Do the singlet and triplet cross? Two empty orbitals and three lone pairs of selenoformaldehyde with its C–Se bond stretched to 3.65 Å, and a second shape

Selenoformaldehyde (CH₂Se, SMILES C=[Se]), with its C–Se bond stretched from 1.74 to 3.65 Å. It lies in the yz plane. We keep 6 electrons in 5 localized RHF/def2-SVP orbitals, and freeze the other 36. Filled in the mean field: 1 = sp(C), 2 = px(Se), 3 = py(Se). Empty: 4 = pz(Se), 5 = px(C).
H = Σ h_pq E_pq + ½ Σ (pq|rs) (E_pq E_rs − δ_qr E_ps), where E_pq = a†_p↑ a_q↑ + a†_p↓ a_q↓. It is defined by these rounded integrals, in millihartree, with h_pq = h_qp and (pq|rs) = (qp|rs) = (rs|pq). Any others are small, and are set to zero.
h11 = −1698, h22 = −1821, h33 = −1821, h44 = −1843, h55 = −1452, h14 = −35, h25 = 5
(11|11) = 606, (11|22) = 164, (11|33) = 164, (11|44) = 192, (11|55) = 523, (22|22) = 426, (22|33) = 377, (22|44) = 374, (22|55) = 140, (33|33) = 426, (33|44) = 374, (33|55) = 139, (44|44) = 420, (44|55) = 160, (55|55) = 610
(14|14) = 14, (15|15) = 61, (23|23) = 25, (24|24) = 24, (34|34) = 24
(11|14) = −61, (11|25) = 6, (22|14) = 25, (22|25) = −6, (33|14) = 25, (33|25) = −5, (44|14) = 28, (44|25) = −4, (55|14) = −56, (55|25) = 7
(12|15) = 2, (12|24) = 3, (13|34) = 3, (15|45) = −8

H′ is for the same electrons at another shape. Selenoformaldehyde (CH₂Se, SMILES C=[Se]), with its C–Se bond stretched from 1.74 to 4.50 Å. It lies in the yz plane. The orbitals are named as before.
H′ has the same form, plus the constant −240 for the change in the energy of the nuclei and frozen electrons:
h11 = −1553, h22 = −1766, h33 = −1766, h44 = −1780, h55 = −1349, h14 = −9, h25 = 1
(11|11) = 617, (11|22) = 129, (11|33) = 129, (11|44) = 139, (11|55) = 529, (22|22) = 427, (22|33) = 377, (22|44) = 377, (22|55) = 115, (33|33) = 427, (33|44) = 377, (33|55) = 115, (44|44) = 427, (44|55) = 122, (55|55) = 610
(14|14) = 2, (15|15) = 62, (23|23) = 25, (24|24) = 25, (34|34) = 25
(11|14) = −23, (22|14) = 9, (33|14) = 9, (44|14) = 10, (55|14) = −21
(15|45) = −3

Do the lowest singlet and triplet levels change places between the two shapes? Prove the answer. Only the symmetries named below are compared. The answer is for these Hamiltonians, not the real molecule. The exact low levels and their states were computed first, by diagonalization. No proof relies on them, but they were used to pose the problem, and help to choose the symmetry, where to start, which bounds to try or keep and when to stop. A ket such as |ud2ud⟩ is the normalized, spin-adapted configuration with those occupations n1, n2, …, where u and d are single electrons that raise and lower the running spin by ½ (Condon–Shortley phases, creators in orbital order). Numbers are shown rounded, so 0.00 need not be exactly zero, and bounds are rounded outwards. Any number whose inputs aren't all shown comes from unrounded values, and a list of the lowest or largest may stop within a tie.

Setting up
Every term of H conserves the parity of n3 and of n2 + n5. ¹E₁ ≤ ¹E₂ ≤ … are the levels of H on the 18 singlet configurations of 6 electrons with n3 even and n2 + n5 even.
Measure energies from ⟨ud2ud|H|ud2ud⟩ = −6467.5. The mean field of |ud2ud⟩, F_pq = h_pq + Σ_r n_r [(pq|rr) − ½(pr|rq)], has F11 = −225.5, F22 = −213, F33 = −365.5, F44 = −202, F55 = −76.5 and F14 = −33, with the rest at most 3.5 in size.
The lowest diagonal energies:
  |ud2ud⟩ at 0, |22200⟩ at 15.5, |22020⟩ at 39.5, |20220⟩ at 39.5
³E₁ ≤ ³E₂ ≤ … are the levels of H on the 12 triplet configurations of 6 electrons with n3 even and n2 + n5 odd.
The lowest diagonal energies:
  ⟨2u2u0|H|2u2u0⟩ = F11 − F55 + ½(11|11) + ½(55|55) − (11|55) + ½(15|15) − ½(24|24) = −225.5 + 76.5 + ½·606 + ½·610 − 523 + ½·61 − ½·24 = −45.5 (px(C) → sp(C))
  |u220u⟩ at 19.5, |u022u⟩ at 41.5, |u202u⟩ at 43.5, |uu220⟩ at 229.5
Every term of H′ conserves the parity of n3 and of n2 + n5. ¹E′₁ ≤ ¹E′₂ ≤ … are the levels of H′ on the 18 singlet configurations of 6 electrons with n3 even and n2 + n5 even. In the working for a level of H′, every H and integral refers to H′. The mean field of |ud2ud⟩ in H′ has F11 = −221.5, F22 = −215, F33 = −366, F44 = −213, F55 = −79 and F14 = −8, with the rest at most 1 in size.
The lowest diagonal energies:
  |ud2ud⟩ at −13, |22200⟩ at 18.5, |22020⟩ at 26.5, |20220⟩ at 26.5
³E′₁ ≤ ³E′₂ ≤ … are the levels of H′ on the 12 triplet configurations of 6 electrons with n3 odd and n2 + n5 even.
The lowest diagonal energies:
  |22uu0⟩ at −52.5
  ⟨udu2u|H′|udu2u⟩ = −13 + F44 − F33 + ½(44|44) − (33|44) + ½(34|34) = −13 − 213 + 366 + ½·427 − 377 + ½·25 = −11 (py(Se) → pz(Se))
  |uud2u⟩ at −7, |uuu2d⟩ at 28

Second-order estimates
A configuration with coupling r that lies Δ higher should lower a state by the gain √(Δ²/4 + r²) − Δ/2 ≈ r²/Δ. Summed gains steer the work but prove nothing:
  ¹E₁ from |ud2ud⟩: 0 − 29.4 for |uu2dd⟩ (r = −61.5, Δ = 99) − 14 for |2u20d⟩ (r = 66, Δ = 304.5) − 1.5 for the rest = −45
  ³E₁ from |2u2u0⟩: −45.5 − 12 for |0u2u2⟩ (r = 61, Δ = 298) − 0.12 for |uu202⟩ (r = −8, Δ = 526) − 0.071 for the rest = −58
  ¹E′₁ from |ud2ud⟩: −13 − 42 for |uu2dd⟩ (r = −74, Δ = 89) − 1.1 for |2u20d⟩ (r = 20.5, Δ = 375.5) − 0.22 for the rest = −56
  ³E′₁ from |22uu0⟩: −52.5 − 13 for |02uu2⟩ (r = 62, Δ = 285) − 0.083 for |u2u20⟩ (r = 5, Δ = 302) − 0.022 for the rest = −66

So try to prove ³E₁ − ¹E₁ < 0, which takes an upper bound on ³E₁ and a lower bound on ¹E₁.

A trial state for ³E₁
Let ψ be the normalized lowest state in a trial space of selected configurations, with the mean μ (an upper bound), the residual r = (H − μ)ψ and the variance σ² = |r|². Select |2u2u0⟩. Then μ = −45.5 and σ² = 3810. Each addition cancels its share of σ², but brings new residuals.
Candidates to add:
  |0u2u2⟩ (sp(C)² → px(C)²): r = 61, Δ = 298, gain 12, share 98%
Add it. Then μ = −57.5 and σ² = 501.

A lower bound on ¹E₁
Gershgorin's theorem, with positive weights w, comes from a square (w_g c_f ± w_f c_g)² in the amplitudes of each two coupled configurations. Outside a chosen model space, it puts H above the diagonal matrix G_f = H_ff − R_f/w_f, with R_f = Σ |H_fg| w_g over the others outside. If the model space has m configurations, then by min-max level m + 1 is at least the lowest row G_f.
Take an empty model space. Equal weights give:
  |ud2ud⟩: 0 − (66.47 to |2u20d⟩ + 61.5 to |uu2dd⟩ + 19.8 to |0u22d⟩ + 15.56 to 3 others) = −163.3
  |22200⟩: 15.5 − (61 to |02202⟩ + 24 to |22020⟩ + 24 to |20220⟩ + 18.2 to 3 others) = −112
The other 16 rows are at least −89. So ¹E₁ ≥ −164. No weights can lift every row above a configuration's second-order energy, the lowest root of t = H_ff − Σ H_fg²/(H_gg − t), since each neighbour g needs w_g ≥ |H_fg| w_f/(H_gg − t). The lowest root, for |ud2ud⟩, is t = 0 − 61²/(99 − t) − 66²/(304.5 − t) − 20²/(351.5 − t) − … = −41. To reach a target t, start at w = 1 and keep raising each weight to the first whole number above R_f/(H_ff − t).
Try the target t = −57. Five rows fall short, the worst needing 163/57 = 2.9 for |ud2ud⟩, 127/72.5 = 1.8 for |22200⟩ and 128/96.5 = 1.3 for |20220⟩. The weights run away, as none can beat −59 (computed), the lowest level outside the model space if every coupling is made negative.

Now ³E₁ − ¹E₁ ≤ −57.5 + 164 = 106.5. To second order ³E₁ ≈ −58.5 and ¹E₁ ≈ −45, which are 1 and 119 from their bounds.

A lower bound on ¹E₂
Bounds on ¹E₂, ¹E₃, ¹E₄ and ¹E₅ were sought with four model spaces from a greedy search, and the one below was picked for a wide gap, favouring fewer states to follow.
Take |ud2ud⟩ as the model space. Equal weights give:
  |22200⟩: 15.5 − (61 to |02202⟩ + 24 to |22020⟩ + 24 to |20220⟩ + 18.2 to 3 others) = −112
  |22020⟩: 39.5 − (61 to |02022⟩ + 25 to |20220⟩ + 24 to |22200⟩ + 17 to 3 others) = −87.5
  |20220⟩: 39.5 − (61 to |00222⟩ + 25 to |22020⟩ + 24 to |22200⟩ + 18.4 to 3 others) = −89
The other 14 rows are at least −14. So ¹E₂ ≥ −112. The lowest root, for |22200⟩, is t = 15.5 − 61²/(315.5 − t) − 24²/(39.5 − t) − 24²/(39.5 − t) − … = −16. The true limit for weights is −32 (computed).
Take the target t = −35, which bisection finds to be the highest multiple of 5 that weights of up to 40 reach. Three rows fall short, needing 127/50.5 = 2.5 for |22200⟩, 127/74.5 = 1.7 for |22020⟩ and 128/74.5 = 1.7 for |20220⟩. The weights settle at 23 for |22200⟩; 17 for |22020⟩ and |20220⟩; 5 for |02202⟩; 4 for |00222⟩ and |02022⟩; 2 for |u22d0⟩, |u02d2⟩ and |u20d2⟩; 1 elsewhere. For example:
  |22200⟩: 15.5 − (24·17 to |22020⟩ + 24·17 to |20220⟩ + 326 to 4 others)/23 = −34
  |22020⟩: 39.5 − (24·23 to |22200⟩ + 25·17 to |20220⟩ + 277 to 4 others)/17 = −34
So ¹E₂ ≥ −35.

A trial state for ¹E₁
Select |ud2ud⟩. Then μ = 0.0 and σ² = 8700. If the first level is E and the second is at least β > μ, then ⟨(H − E)(H − β)⟩ ≥ 0 gives Temple's bound E ≥ μ − σ²/(β − μ), whose last term is the loss. With β = −35, which isn't above μ, there's no bound yet.
Candidates to add:
  |2u20d⟩ (pz(Se) → sp(C)): r = 66.5, Δ = 304.5, gain 14, share 51%
  |uu2dd⟩: r = −61, Δ = 99, gain 29, share 43%
  |0u22d⟩: r = −20, Δ = 351.5, gain 1.1, share 5%
This step's goal is to lift the lower bound on ¹E₁ above −55.4. Steps of up to three configurations were tried, but the best of each size falls short of that, so settle for a smaller one. Add |2u20d⟩ and |uu2dd⟩, the best two of these for the lower bound. Then μ = −57.1 and σ² = 789. With β = −35, ¹E₁ ≥ −57.08 − 789/22.08 = −92.9.

To second order, ³E₁ ≈ −58.5 and ¹E₁ ≈ −59.1. So try instead to prove ³E₁ − ¹E₁ > 0, which takes a lower bound on ³E₁ and an upper bound on ¹E₁.

Improving the trial state for ¹E₁
Candidates to add:
  |u22d0⟩ (px(C) → px(Se)): r = 0.83·9.2 + 0.48·11 = 13, Δ = 320, gain 0.53, share 21%
  |u02d2⟩: r = −0.8337·4.243 − 0.481·2.45 = −4.716, Δ = 593, gain 0.0375, share 3%
  |0u22d⟩ (sp(C) → pz(Se)): r = −0.834·19.8 − 0.27·14 − 0.48·7.3 = −23.8, Δ = 409, gain 1.4, share 72%
This step's goal is to bring the upper bound on ¹E₁ below −58.96. Steps of one configuration were tried first, but the best falls short of that. Add |u22d0⟩ and |0u22d⟩, the best two of these for μ. Then μ = −59.0 and σ² = 96.5. So ¹E₁ ≥ −58.99 − 96.5/24.0 = −63.1.

A lower bound on ³E₁
Take an empty model space. Equal weights give:
  |2u2u0⟩: −45.5 − (61 to |0u2u2⟩ + 8 to |uu202⟩ + 4 to |uu220⟩ + 3 to 2 others) = −121.5
  |u220u⟩: 19.5 − (24 to |u202u⟩ + 24 to |u022u⟩ + 11 to |022uu⟩ + 8 to 3 others) = −47.5
  |u022u⟩: 41.5 − (77 to |202uu⟩ + 25 to |u202u⟩ + 24 to |u220u⟩ + 12 to 2 others) = −96.5
The other nine rows are at least −90. So ³E₁ ≥ −122. The lowest root, for |0u2u2⟩, is t = 252.5 − 61²/(−45.5 − t) − 70²/(480.5 − t) − 8²/(229.5 − t) − … = −58. So weights can't show that ³E₁ ≥ −57.

Now ³E₁ − ¹E₁ ≥ −122 + 58.9 = −63.1. To second order ³E₁ ≈ −58 and ¹E₁ ≈ −59.1, which are 64 and 0.2 from their bounds.

A lower bound on ³E₂
Bounds on ³E₂, ³E₃, ³E₄ and ³E₅ were sought with four model spaces from a greedy search, and the one below was picked for a wide gap, favouring fewer states to follow.
Take |2u2u0⟩ as the model space. Equal weights give:
  |u220u⟩: 19.5 − (24 to |u202u⟩ + 24 to |u022u⟩ + 11 to |022uu⟩ + 8 to 3 others) = −47.5
  |u022u⟩: 41.5 − (77 to |202uu⟩ + 25 to |u202u⟩ + 24 to |u220u⟩ + 12 to 2 others) = −96.5
  |u202u⟩: 43.5 − (77 to |220uu⟩ + 25 to |u022u⟩ + 24 to |u220u⟩ + 7 to 2 others) = −89.5
The other eight rows are at least 161. So ³E₂ ≥ −97. The lowest root, for |u022u⟩, is t = 41.5 − 24²/(19.5 − t) − 77²/(339.5 − t) − 25²/(43.5 − t) − … = −8. The true limit for weights is −27 (computed).
Take the target t = −30, which bisection finds to be the highest multiple of 5 that weights of up to 20 reach. Three rows fall short, needing 67/49.5 = 1.4 for |u220u⟩, 138/71.5 = 1.9 for |u022u⟩ and 133/73.5 = 1.8 for |u202u⟩. The weights settle at 13 for |u220u⟩; 12 for |u022u⟩ and |u202u⟩; 3 for |202uu⟩ and |220uu⟩; 1 elsewhere. For example:
  |u220u⟩: 19.5 − (24·12 to |u202u⟩ + 24·12 to |u022u⟩ + 31 to 4 others)/13 = −27
  |u202u⟩: 43.5 − (24·13 to |u220u⟩ + 25·12 to |u022u⟩ + 238 to 3 others)/12 = −27
So ³E₂ ≥ −30. With β = −30, ³E₁ ≥ −57.5 − 501/27.5 = −75.8.

Now ³E₁ − ¹E₁ ≥ −75.8 + 58.9 = −16.9. To second order ³E₁ ≈ −58.5 and ¹E₁ ≈ −59.1, which are 17 and 0.2 from their bounds.

Improving the trial state for ³E₁
With g = β − μ, Temple's bound should rise by σ²/g − (σ² − r²)/(g + gain) − gain, so the gain itself helps while the variance that is left is above g(g + gain), and hurts after that.
Candidates to add:
  |uu220⟩: r = 0.981·4 + 0.193·8 = 5.47, Δ = 287, gain 0.10, rise 1.05
  |uu202⟩ (sp(C) pz(Se) → px(C)²): r = −0.193·70 − 0.981·8 = −21.4, Δ = 538, gain 0.85, rise 16
This step's goal is to lift the lower bound on ³E₁ above −58.4. Steps of up to two configurations were tried, but the best of each size falls short of that, so settle for a smaller one. Add |uu202⟩, the best one of these for the lower bound. Then μ = −58.37 and σ² = 45.3. So ³E₁ ≥ −58.37 − 45.3/28.4 = −59.97. Instead, |uu220⟩ gives μ = −57.61, σ² = 472, ³E₁ ≥ −74.71.

Now ³E₁ − ¹E₁ ≥ −59.97 + 58.9 = −1.07. To second order ³E₁ ≈ −58.5 and ¹E₁ ≈ −59.1, which are 1.5 and 0.2 from their bounds.

Improving the trial state for ³E₁
The largest |r| are 5.5 on |uu220⟩, 3.6 on |022uu⟩ and 1.4 on |202uu⟩. This step's goal is to lift the lower bound on ³E₁ above −58.9. Of the cuts on |r| that were tried (5 and 3), take the highest that meets the goal. Add all above 3, which takes the trial space from three to five configurations. Then μ = −58.509 and σ² = 2.13. So ³E₁ ≥ −58.5088 − 2.13/28.5 = −58.584.

Hence ³E₁ − ¹E₁ ≥ −58.584 + 58.9 = 0.316, which is above 0. At the first shape the singlet is lower.

So try to prove ³E′₁ − ¹E′₁ < 0, which takes an upper bound on ³E′₁ and a lower bound on ¹E′₁.

A trial state for ³E′₁
Select |22uu0⟩. Then μ = −52.5 and σ² = 3880.
Candidates to add:
  |02uu2⟩ (sp(C)² → px(C)²): r = 62, Δ = 285, gain 13, share 99.1%
Add it. Then μ = −65.4 and σ² = 84.3.

A lower bound on ¹E′₁
Take an empty model space. Equal weights give:
  |ud2ud⟩: −13 − (74 to |uu2dd⟩ + 20.5 to |2u20d⟩ + 9.2 to |0u22d⟩ + 1.4 to 2 others) = −118
  |22200⟩: 18.5 − (62 to |02202⟩ + 25 to |22020⟩ + 25 to |20220⟩ + 9.1 to 3 others) = −103
The other 16 rows are at least −92. So ¹E′₁ ≥ −118. The lowest root, for |ud2ud⟩, is t = −13 − 74²/(76 − t) − 21²/(362.5 − t) − 9.2²/(379.5 − t) − … = −55.
Try the target t = −65. Four rows fall short, the worst needing 105/52 = 2.0 for |ud2ud⟩, 121/83.5 = 1.4 for |22200⟩ and 118/91.5 = 1.3 for |22020⟩. The weights settle at 5 for |ud2ud⟩; 3 for |22200⟩, |22020⟩, |20220⟩ and |uu2dd⟩; 1 elsewhere. For example:
  |ud2ud⟩: −13 − (73.6·3 to |uu2dd⟩ + 20.5 to |2u20d⟩ + 11 to 3 others)/5 = −63
  |22200⟩: 18.5 − (25·3 to |22020⟩ + 25·3 to |20220⟩ + 71 to 4 others)/3 = −55
So ¹E′₁ ≥ −65.

Hence ³E′₁ − ¹E′₁ ≤ −65.4 + 65 = −0.4, which is below 0. At the second shape the triplet is lower. So they change places.